A gap from dropping squares of the density: one C–H σ bond and one lone pair of [F···CH₃···SCH₃]⁻ with C1 1.37 Å from F and 3.99 Å from S

The reacting complex [F···CH₃···SCH₃]⁻, with C1 1.37 Å from F and 3.99 Å from S, in a straight line. Its heavy atoms lie in the xy plane. Bond lengths in Å: C1–H4 1.08. We keep 4 electrons in 5 localized RHF/6-31G orbitals, and freeze the other 40. Filled in the mean field: 1 = σ(C1–H4), 2 = pz(F). Empty: 3 = σ*(C1–H4), 4 = outer p(F), 5 = outer s(H4). Outer orbitals lie beyond the valence shells.
H = Σ h_pq E_pq + ½ Σ (pq|rs) (E_pq E_rs − δ_qr E_ps), where E_pq = a†_p↑ a_q↑ + a†_p↓ a_q↓. It is defined by these rounded integrals, in millihartree, with h_pq = h_qp and (pq|rs) = (qp|rs) = (rs|pq). Any others are small, and are set to zero.
h11 = −1864, h22 = −1992, h33 = −962, h44 = −253, h55 = −373, h12 = 57, h13 = −91, h14 = −11, h15 = 163, h23 = −22, h24 = 254, h25 = 44, h34 = 19, h35 = 147, h45 = 114
(11|11) = 700, (11|22) = 296, (11|33) = 640, (11|44) = 295, (11|55) = 512, (22|22) = 896, (22|33) = 300, (22|44) = 737, (22|55) = 235, (33|33) = 634, (33|44) = 294, (33|55) = 498, (44|44) = 654, (44|55) = 235, (55|55) = 502
(12|12) = 2, (13|13) = 159, (14|14) = 6, (15|15) = 83, (23|23) = 7, (24|24) = 175, (25|25) = 3, (34|34) = 7, (35|35) = 78, (45|45) = 8
(11|12) = 7, (11|13) = 1, (11|14) = 33, (11|15) = −138, (11|23) = −19, (11|24) = −9, (11|25) = −15, (11|34) = 21, (11|35) = 109, (11|45) = −27, (22|12) = −5, (22|13) = 45, (22|14) = −12, (22|15) = −13, (22|23) = 50, (22|24) = −236, (22|25) = −20, (22|34) = −39, (22|35) = 12, (22|45) = 44, (33|12) = 7, (33|13) = −15, (33|14) = 29, (33|15) = −122, (33|23) = −19, (33|24) = −13, (33|25) = −13, (33|34) = 20, (33|35) = 104, (33|45) = −22, (44|12) = −5, (44|13) = 42, (44|14) = −10, (44|15) = −13, (44|23) = 37, (44|24) = −169, (44|25) = −16, (44|34) = −29, (44|35) = 12, (44|45) = 35, (55|12) = 10, (55|13) = −105, (55|14) = 14, (55|15) = −101, (55|23) = −17, (55|24) = −4, (55|25) = −11, (55|34) = 6, (55|35) = 89, (55|45) = −25
(12|13) = −9, (12|14) = 1, (12|15) = −5, (12|24) = −3, (12|35) = 5, (13|14) = 9, (13|15) = 38, (13|23) = 7, (13|24) = −7, (13|25) = 3, (13|34) = 12, (13|35) = −48, (13|45) = 8, (14|15) = −12, (14|23) = −2, (14|24) = 2, (14|34) = 4, (14|35) = 7, (14|45) = −2, (15|23) = 7, (15|24) = 1, (15|25) = 7, (15|34) = −2, (15|35) = −73, (15|45) = 7, (23|24) = −24, (23|25) = −1, (23|34) = −4, (23|35) = −6, (23|45) = 5, (24|25) = 16, (24|34) = 20, (24|35) = 1, (24|45) = −17, (25|34) = 1, (25|35) = −6, (34|35) = −1, (34|45) = −4, (35|45) = −6

The aim is a proved window on the lowest singlet level, with a gap that comes from an operator below H whose levels can be written down. The exact low levels and their states were computed first, by diagonalization. No proof relies on them, but they were used to pose the problem, and help to choose where to start, which bounds to try or keep and when to stop. A ket such as |2ud00⟩ is the normalized, spin-adapted configuration with those occupations n1, n2, …, where u and d are single electrons that raise and lower the running spin by ½ (Condon–Shortley phases, creators in orbital order). Numbers are shown rounded, so 0.00 need not be exactly zero, and bounds are rounded outwards. Any number whose inputs aren't all shown comes from unrounded values, and a list of the lowest or largest may stop within a tie.

Setting up
E₁ ≤ E₂ ≤ … are the levels of H on the 50 singlet configurations of 4 electrons.
Measure energies from ⟨22000|H|22000⟩ = 2h11 + 2h22 + (11|11) + (22|22) + 4(11|22) − 2(12|12) = −2·1864 − 2·1992 + 700 + 896 + 4·296 − 2·2 = −4936. The mean field of |22000⟩, F_pq = h_pq + Σ_r n_r [(pq|rr) − ½(pr|rq)], has F11 = −574, F22 = −506, F33 = 752, F44 = 1630, F55 = 1035, F12 = 59, F35 = 352 and F45 = 144, with the rest at most 2 in size.
The lowest diagonal energies:
  |22000⟩ at 0
  ⟨2ud00|H|2ud00⟩ = F33 − F22 − (22|33) + 2(23|23) = 752 + 506 − 300 + 2·7 = 972 (pz(F) → σ*)
  ⟨u2d00|H|u2d00⟩ = F33 − F11 − (11|33) + 2(13|13) = 752 + 574 − 640 + 2·159 = 1004 (σ → σ*)
  ⟨u200d|H|u200d⟩ = F55 − F11 − (11|55) + 2(15|15) = 1035 + 574 − 512 + 2·83 = 1263 (σ → outer s(H4))
  |2u00d⟩ at 1312, |02200⟩ at 1744

A trial state for E₁
Let ψ be the normalized lowest state in a trial space of selected configurations, with the mean μ (an upper bound), the residual r = (H − μ)ψ and the variance σ² = |r|². Select |22000⟩. Then μ = 0.0 and σ² = 68400. Adding a configuration f, with residual r and Δ = H_ff − μ, should lower μ by the second-order gain √(Δ²/4 + r²) − Δ/2 ≈ r²/Δ. Each addition cancels its share of σ², but brings new residuals.
Candidates to add:
  |20020⟩ (pz(F)² → outer p(F)²): r = 175, Δ = 3224, gain 9.5, share 45%
  |02200⟩ (σ² → σ*²): r = 159, Δ = 1744, gain 14, share 37%
  |02u0d⟩: r = 53.7, Δ = 2149, gain 1.3, share 4%
  |02002⟩ (σ² → outer s(H4)²): r = 83, Δ = 2538, gain 2.7, share 10%
Add |20020⟩ and |02200⟩, the best two of these for μ. Then μ = −23.7 and σ² = 9530. If the first level is E and the second is at least β > μ, then ⟨(H − E)(H − β)⟩ ≥ 0 gives Temple's bound E ≥ μ − σ²/(β − μ), whose last term is the loss.

Dropping every square
For any occupations ν, put ρ_pp = n_p − ν_p and, for p < q, ρ_pq = E_pq + E_qp. With a and b running over these pairs, H = c + Σ u_a ρ_a + W, where W = ½ Σ (a|b) ρ_a ρ_b and u_pq = h_pq + Σ_r [ν_r (pq|rr) − ½(pr|rq)]. Any part of W with a positive definite matrix is a sum of squares and can be dropped, as in Onsager's argument.
Take ν from |22000⟩, so that u_pq = F_pq + ½ Σ_r (ν_r − 1)(pr|rq):
  u11 = −574 + ½(700 + 2 − 159 − 6 − 83) = −347
  u22 = −506 + ½(2 + 896 − 7 − 175 − 3) = −149.5
  u33 = 752 + ½(159 + 7 − 634 − 7 − 78) = 475.5
  u44 = 1630 + ½(6 + 175 − 7 − 654 − 8) = 1386
  u55 = 1035 + ½(83 + 3 − 78 − 8 − 502) = 784
  u13 = 0 + ½(1 + 15 − 4 + 73) = 42.5
  u23 = −1 + ½(−9 + 50 + 19 − 20 + 6) = 22
  u24 = −1 + ½(1 − 236 + 4 + 169) = −32
  u35 = 352 + ½(38 − 1 − 104 + 4 − 89) = 276
  u12 = 52, u14 = 11.5, u15 = 5.5, u25 = 3.5, u34 = −2, u45 = 141.5
There W has the mean ½ Σ (pq|pq)⟨ρ_pq²⟩ = 159 + 6 + 83 + 7 + 175 + 3 = 433, so c = −433. The rounded matrix (a|b) is positive definite, by an exact check, once 0.5 is added to each (pq|pq) with p < q. As ρ_pq² ≤ 4, this shows that W ≥ −½·0.5·4·10 = −10. That leaves the one-electron operator 550 + Σ u_pq E_pq. Rotating the orbitals to diagonalize u turns its diagonal into −361.7, −138.8, 310.9, 1422.3 and 916.3. The lowest fillings in this sector:
  22000, one singlet: 550 − 2·361.7 − 2·138.8 = −451.0
  21100, one singlet: −451.0 + 138.8 + 310.9 = −1.3
  12100, one singlet: −451.05 + 361.7 + 310.91 = 221.6
So E₁ ≥ −452 and E₂ ≥ −2. With β = −2, E₁ ≥ −23.7 − 9530/21.7 = −463.

Keeping the Coulomb terms
For a diagonal bound, keep back C = ½κ Σ (pp|qq) ρ_pp ρ_qq − ½η Σ ρ_pp² from W, and borrow ½ε ρ_pq² for each p < q, with ε large enough that the rest is positive definite given Σ ρ_pp = 0. Since ρ_pq is at most m = 2 − |n_p + n_q − 2| in size, H is at least the diagonal B = c + Σ u_pp ρ_pp + C − Σ |u_pq| m − ½ε Σ m². Scan 21 pairs of κ and η. With β for level 2 of B, these rows have the best pair and some others:
  κ = 0 and η = 0: ε = 0.5, β = −298.5
  κ = 0.5 and η = 0: ε = 53, β = −599
  κ = 0.8 and η = 0: ε = 381, β = −4623
  κ = 1 and η = 5: ε = 18336.5, β = −255915
  κ = 1 and η = 10: ε = 9073.5, β = −126243
  κ = 1 and η = 20: ε = 4442, β = −61422
  κ = 1 and η = 40: ε = 2127, β = −29052
With κ = 0 and η = 0, an exact check allows ε = 0.5, and B is lowest in this sector for these occupations:
  22000, one singlet: −433 + 0 + 0 − 234 − 6 = −673
  21100, one singlet: −433 + 625 + 0 − 486 − 4.5 = −298.5
  21001, one singlet: −433 + 933.5 + 0 − 644 − 4.5 = −148
So E₁ ≥ −673 and E₂ ≥ −299. With β = −299, which isn't above μ, there's no bound yet.

Giving the squares back to the lowest configurations
On |22000⟩, |2ud00⟩, |2u00d⟩, |u2d00⟩, |u200d⟩, |20200⟩ and |20u0d⟩, B is −673, −298.5, −148, −140, 47.5, 73 and 225, whereas H_ff is 0, 972, 1312, 1004, 1263, 2860 and 3211. On the rest, B ≥ 232. Of six such sets of lowest configurations that were tried, this one best combines a wide gap with a small matrix.
Let i and j run over a model space, and on the span of the other configurations let H be at least a diagonal matrix with entries b_f > e. Completing the square in their amplitudes folds them into the effective Hamiltonian M_ij = H_ij − Σ_f H_if H_fj/(b_f − e) (Löwdin's partitioning). As H − e has no more negative eigenvalues than M − e, and M falls as e rises, level k is at least the lesser of e and M's k-th eigenvalue.
Fold into |22000⟩, |2ud00⟩, |2u00d⟩, |u2d00⟩, |u200d⟩, |20200⟩ and |20u0d⟩, with b_f = B_f and e = 215. This e is a round value near the best one, which was found numerically. The largest terms:
  |20ud0⟩: couplings −34, 218, 6, 3, 0, 102, 49; H_ff = 2699, b_f − e = 863.5
  |20002⟩: couplings 3, −8.5, 11, 0, 0, 78, 588; H_ff = 3546, b_f − e = 159
  |ud200⟩: couplings −9.9, 60, 48, −8, 6, 100, 7; H_ff = 1802, b_f − e = 18
  |uud0d⟩: couplings 6.9, −76, 94, −2.4, −2.4, 12, 0; H_ff = 2272, b_f − e = 111
  |udu0d⟩: couplings −10, 112, 158, 0, −2.8, 3, 105; H_ff = 2180, b_f − e = 111
  |02200⟩: couplings 159, 13, 0, −23, −68, 2, 0; H_ff = 1744, b_f − e = 175
  |02u0d⟩: couplings 54, 5, 9, −33, −179, 0, 2; H_ff = 2149, b_f − e = 364
Then:
  M11 = 0 − 159²/175 − 175²/1866 − 83²/550 − … = −191
  M22 = 972 − 60²/18 − 112²/111 − 218²/863.5 − … = 526
  M33 = 1312 − 158²/111 − 48²/18 − 94²/111 − … = 746
  M44 = 1004 − 103²/550 − 175²/2440 − 8²/18 − … = 961
  M26 = −99 − 60·100/18 − 218·102/863.5 + 76·12/111 + … = −448
M's lower triangle:
  |22000⟩: −191
  |2ud00⟩: 42, 526
  |2u00d⟩: 31, 73, 746
  |u2d00⟩: 37, −27, 29, 961
  |u200d⟩: 81, −1, −59, 307, 1100
  |20200⟩: 62, −448, −296, 43, −31, 2179
  |20u0d⟩: 2, −110, −298, 3, 0.1, 279, 910
Its lowest eigenvalues are −204, 412, 508, 721 and 1010. So E₂ ≥ 215. With β = 215, E₁ ≥ −23.7 − 9530/238.7 = −63.7.
Keeping squares within bonds was also tried, and gives β = −186 (computed), so it isn't used.

Improving the trial state for E₁
Candidates to add:
  |20ud0⟩ (pz(F)² → σ* outer p(F)): r = −0.995·33.9 − 0.054·33 = −35.5, Δ = 2723, gain 0.46, share 13%
  |ud200⟩: r = −0.995·9.9 − 0.089·83 = −17, Δ = 1826, gain 0.16, share 3%
  |02u0d⟩: r = 0.995·53.7 − 0.0895·390 = 18.5, Δ = 2173, gain 0.16, share 4%
  |020ud⟩: r = −0.9945·16.97 + 0.089·1.4 = −16.75, Δ = 3255, gain 0.086, share 3%
  |02002⟩: r = 0.995·83 − 0.089·78 = 75.6, Δ = 2562, gain 2.2, share 60%
  |00220⟩: r = −0.089·175 − 0.054·159 = −24, Δ = 4980, gain 0.12, share 6%
Add all but |ud200⟩ and |02u0d⟩, the best four of these for the window. Then μ = −26.7 and σ² = 1790. So E₁ ≥ −26.71 − 1790/242 = −34.2. Choosing by gain gives μ = −26.6, σ² = 2410, E₁ ≥ −36.6. Choosing by share gives μ = −26.6, σ² = 2180, E₁ ≥ −35.7. From here, aim for a window of at most 2 on E₁.
The largest |r| are 19 on |200ud⟩, 17 on |ud200⟩ and 16 on |02ud0⟩. Totals above each cut:
  above 10: five configurations, gain 0.48, share 66%
  above 5: 15 configurations, gain 0.69, share 97%
  above 2: 20 configurations, gain 0.71, share 99%
This step's goal is to bring the window on E₁ below 1.8. Of the cuts on |r| that were tried (10 and 5), take the highest that meets the goal. Add all above 5, which takes the trial space from seven to 22 configurations. Then μ = −27.349 and σ² = 71.0. So E₁ ≥ −27.349 − 71.0/242 = −27.643.

Result
So E₁ lies in [−27.643, −27.349], a window of 0.294. Diagonalization gives E₁ = −27.3711 and E₂ = 668 (computed).
Temple's loss with each β, for the states with σ² = 9530 and 71.0:
  no squares kept, β = −2: 440 and 2.8
  Coulomb terms, β = −299: no bound
  folding, β = 215: 40 and 0.29
  the exact E₂, β = 668: 14 and 0.10

A second case: one C–H σ bond and one lone pair of [F···CH₃···SCH₃]⁻ with C1 2.53 Å from F and 1.91 Å from S

The reacting complex [F···CH₃···SCH₃]⁻, with C1 2.53 Å from F and 1.91 Å from S, in a straight line. Bond lengths in Å: C1–H4 1.08. We keep 4 electrons in 3 localized RHF/6-31G orbitals, and freeze the other 40. Filled in the mean field: 1 = σ(C1–H4), 2 = p(F). Empty: 3 = σ*(C1–H4).
Now H has these integrals:
h11 = −1633, h22 = −1415, h33 = −730, h12 = 3, h13 = −1, h23 = 6
(11|11) = 696, (11|22) = 211, (11|33) = 640, (22|22) = 858, (22|33) = 207, (33|33) = 639
(13|13) = 158
(11|12) = 3, (11|13) = 1, (11|23) = 6, (22|12) = 1, (22|23) = −15, (33|12) = 2, (33|13) = −23, (33|23) = 6
(12|13) = 2, (13|23) = 1

The aim is a proved window on the lowest singlet level, with a gap that comes from an operator below H whose levels can be written down. Again the exact levels and states were used to pose the problem, and help to choose where to start, which bounds to try or keep and when to stop.

Setting up
E₁ ≤ E₂ ≤ … are the levels of H on the 6 singlet configurations of 4 electrons.
Measure energies from ⟨220|H|220⟩ = 2h11 + 2h22 + (11|11) + (22|22) + 4(11|22) = −2·1633 − 2·1415 + 696 + 858 + 4·211 = −3698. The mean field of |220⟩ has F11 = −515, F22 = −135 and F33 = 806, with the rest at most 7 in size.
The lowest diagonal energies:
  |220⟩ at 0
  ⟨2ud|H|2ud⟩ = F33 − F22 − (22|33) = 806 + 135 − 207 = 734 (p(F) → σ*)
  ⟨u2d|H|u2d⟩ = F33 − F11 − (11|33) + 2(13|13) = 806 + 515 − 640 + 2·158 = 997 (σ → σ*)
  |ud2⟩ at 1576

A trial state for E₁
Select |220⟩. Then μ = 0.0 and σ² = 24970.
Candidates to add:
  |022⟩ (σ² → σ*²): r = 158, Δ = 1733, gain 14, share 99.98%
Add it. Then μ = −14.29 and σ² = 17.4.

Dropping every square
Take ν from |220⟩, so that u_pq = F_pq + ½ Σ_r (ν_r − 1)(pr|rq):
  u11 = −515 + ½(696 − 158) = −246
  u22 = −135 + ½(858) = 294
  u33 = 806 + ½(158 − 639) = 565.5
  u12 = 8.5, u13 = 12, u23 = −8.5
There W has the mean ½ Σ (pq|pq)⟨ρ_pq²⟩ = 158, so c = −158. The rounded matrix (a|b) is positive definite, by an exact check, once 0.5 is added to each (pq|pq) with p < q. As ρ_pq² ≤ 4, this shows that W ≥ −½·0.5·4·3 = −3. That leaves the one-electron operator −257 + Σ u_pq E_pq. Rotating the orbitals to diagonalize u turns its diagonal into −246.3, 293.9 and 565.9. The lowest fillings in this sector:
  220, one singlet: −257 − 2·246.32 + 2·293.88 = −161.9
  211, one singlet: −161.87 − 293.9 + 565.94 = 110.2
  202, one singlet: −161.9 − 2·293.9 + 2·565.94 = 382.2
So E₁ ≥ −162 and E₂ ≥ 110. With β = 110, E₁ ≥ −14.287 − 17.4/124 = −14.428.

Keeping the Coulomb terms
Scan 21 pairs of κ and η. With β for level 2 of B, these rows have the best pair and some others:
  κ = 0 and η = 0: ε = 0.5, β = 74.5
  κ = 0.5 and η = 40: ε = 1, β = 304
  κ = 0.8 and η = 40: ε = 2, β = 463
  κ = 1 and η = 10: ε = 31.5, β = 513
  κ = 1 and η = 20: ε = 15.5, β = 551
  κ = 1 and η = 40: ε = 8, β = 553.5
  κ = 1 and η = 80: ε = 4, β = 525.5
  κ = 1 and η = 160: ε = 2, β = 451.5
With κ = 1 and η = 40, an exact check allows ε = 8, and B is lowest in this sector for these occupations:
  220, one singlet: −158 + 0 + 0 − 41 − 32 = −231
  211, one singlet: −158 + 271.5 + 501.5 − 37.5 − 24 = 553.5
  121, one singlet: −158 + 811.5 − 12.5 − 41 − 24 = 576
So E₁ ≥ −231 and E₂ ≥ 553. With β = 553, E₁ ≥ −14.28729 − 17.4/567 = −14.3180.

Giving the squares back to the lowest configurations
On |220⟩, |2ud⟩ and |u2d⟩, B is −231, 553.5 and 576, whereas H_ff is 0, 734 and 997. On the rest, B ≥ 1315. Of three such sets of lowest configurations that were tried, this one best combines a wide gap with a small matrix.
Fold into |220⟩, |2ud⟩ and |u2d⟩, with b_f = B_f and e = 730. This e is a round value near the best one, which was found numerically. The largest terms:
  |202⟩: couplings 0, 31, 0; H_ff = 2551, b_f − e = 1595
  |ud2⟩: couplings −1.4, 23, 1; H_ff = 1576, b_f − e = 585.5
  |022⟩: couplings 158, −2.8, −34; H_ff = 1733, b_f − e = 612
Then:
  M11 = 0 − 158²/612 − 1.4²/585.5 = −41
  M22 = 734 − 23²/585.5 − 31²/1595 − 2.8²/612 = 732
  M33 = 997 − 34²/612 − 1²/585.5 = 995
  M13 = 0 + 158·34/612 + 1.4/585.5 = 9
  M12 = 1 + 158·2.8/612 + 1.4·23/585.5 = 2
M's lower triangle:
  |220⟩: −41
  |2ud⟩: 2, 732
  |u2d⟩: 9, −7, 995
Its eigenvalues are −41, 732 and 995. So E₂ ≥ 730. With β = 730, E₁ ≥ −14.28729 − 17.4/744 = −14.3107.
Keeping squares within bonds was also tried, and gives β = 407 (computed), so it isn't used.

Improving the trial state for E₁
Candidates to add:
  |2ud⟩: r = 0.996·1.41 + 0.090·2.8 = 1.66, Δ = 748, gain 0.0037, share 16%
  |u2d⟩: r = 0.09006·33.94 = 3.057, Δ = 1011, gain 0.0092, share 54%
  |ud2⟩ (σ p(F) → σ*²): r = −0.996·1.4 − 0.090·9.9 = −2.3, Δ = 1590, gain 0.0033, share 30%
Add |u2d⟩ and |ud2⟩, the best two of these for the window. Then μ = −14.29987 and σ² = 2.95. So E₁ ≥ −14.29987 − 2.95/744 = −14.30384. Choosing by gain gives μ = −14.300327, σ² = 5.55, E₁ ≥ −14.30779.

Result
The states that were shown but not kept give E₁ ≤ −14.30032. So E₁ lies in [−14.30384, −14.30032], a window of 0.00352. Diagonalization gives E₁ = −14.303818 and E₂ = 733 (computed).
Temple's loss with each β, for the states with σ² = 17.4 and 2.95:
  no squares kept, β = 110: 0.14 and 0.024
  Coulomb terms, β = 553: 0.031 and 0.0052
  folding, β = 730: 0.023 and 0.0040
  the exact E₂, β = 733: 0.023 and 0.00395